Delsarte–Yudin bounds for 34 particles on the sphere S⁴ with the soft-core repulsion 1/(1 + (r/1.5)³)

N = 34 classical particles lie on the unit sphere in ℝ⁵, and r is the chord between two. The energy E sums 1/(1 + (r/1.5)³) over all 561 pairs, and E₀ is its minimum. Particles may coincide.

Bounds, including those on the energy's second difference in N, are rounded outwards (lower ones down, upper ones up). Gaps and the slack on the trial come from the printed bounds, and shares of the slack are rounded so that they add up.

Write 1/(1 + (r/1.5)³) as f(t), with t = x·y = 1 − r²/2. The zonal polynomials of S⁴ are P₁ = t, P₂ = (5t² − 1)/4, P₃ = (7t³ − 3t)/4, P₄ = (21t⁴ − 14t² + 1)/8, P₅ = (33t⁵ − 30t³ + 5t)/8, … By the addition theorem, each structure factor S_k = 1 + (1/17) Σ_pairs P_k(t) is a sum of squares. For h = Σ c_k P_k,
E = 578 c₀ − 17 h(1) + Σ_pairs (f − h) + 17 Σ_(k≥1) c_k S_k,
so E₀ ≥ 578 c₀ − 17 h(1) if h ≤ f and c₁, c₂, … ≥ 0. Numerically f = 0.573 + 0.375 P₁ + 0.106 P₂ − 0.00597 P₃ − 0.0228 P₄ − 0.0141 P₅ − 0.00609 P₆ + … The negative P₃ term rules out h = f.

Linear programs find h, and interval arithmetic proves h ≤ f. The dual optimum (uncertified) gives a particle w partners at each contact point t, and its first negative S_k shows the least degree worth trying next.
degree | t (w) with w ≥ 0.01 | f(t) | lower bound | next S_k ≤ −0.002 (k ≤ 20) | seconds
1 | −0.03 (33) | 0.533 | 298.97 | S₂ = −7.2 | 0.06
2 | −0.2 (28.3), 1 (4.7) | 0.476, 1 | 308.518 | – | 0.05

The best of 300 descents puts the particles on 6 sites, to within r = 0.02: 4 sites holding 6 and 2 sites holding 5. Pairs of sites lie at t = −0.227 (×6), −0.185 (×8), −0.144 (×1). Its S_k start 0.0018, 0.091, 9.6, 7.3, 3.0, 5.6. Its verified energy gives 308.518 ≤ E₀ ≤ 308.668. Random positions average 321.46, so the correlation energy (the amount that the upper bound saves) is 12.79. Relative to the correlation energy, the gap is 76% at degree 1 and 1.2% at 2.

A short certificate is exactly
h = 0.563179 + 0.35345 P₁ + 0.08337 P₂,
with h ≤ f proved on 22 subintervals. It has h(1) = 0.999999 against f(1) = 1, so E₀ ≥ 308.517. Its slack on the trial is 0.151. From unrounded values, the S_k supply 92.6% of that, including S₁ (7.2%) and S₂ (85.4%). The table shares out the rest, assigning the trial's pairs to the nearest local minimum of f − h.
t | P₁, P₂ | f | h | pairs | share of slack
−1 | −1, 1 | 0.296703 | 0.293099 | 0 | 0%
−0.2 | −0.2, −0.2 | 0.475817 | 0.475815 | 481 | 7.3%
1 | 1, 1 | 1.000000 | 0.999999 | 80 | 0.1%

The same h gives E₀ ≥ 0.2815895N² − 0.4999995N for every N.
N | lower | trial's sites × occupancy | upper
32 | 272.347 | 2×6 + 4×5 | 272.505
33 | 290.150 | 3×6 + 3×5 | 290.324
34 | 308.517 | 4×6 + 2×5 | 308.668
35 | 327.447 | 2×6 + 3×5 + 1×4 + 2×2 | 328.215
36 | 346.94 | 6×4 + 4×3 | 348.11
With the best bounds for 34, this puts E₀(35) − 2E₀(34) + E₀(33) between 0.2 and 1.6.

Must particles come close? If all pairs have r ≥ r₀, h ≤ f is only needed there, and degree 20 gives E ≥ 308.527 for r₀ = 0.02, E ≥ 308.571 for r₀ = 0.05 and E ≥ 308.719 for r₀ = 0.1. The last exceeds the upper bound, so every ground state has a pair with r < 0.1.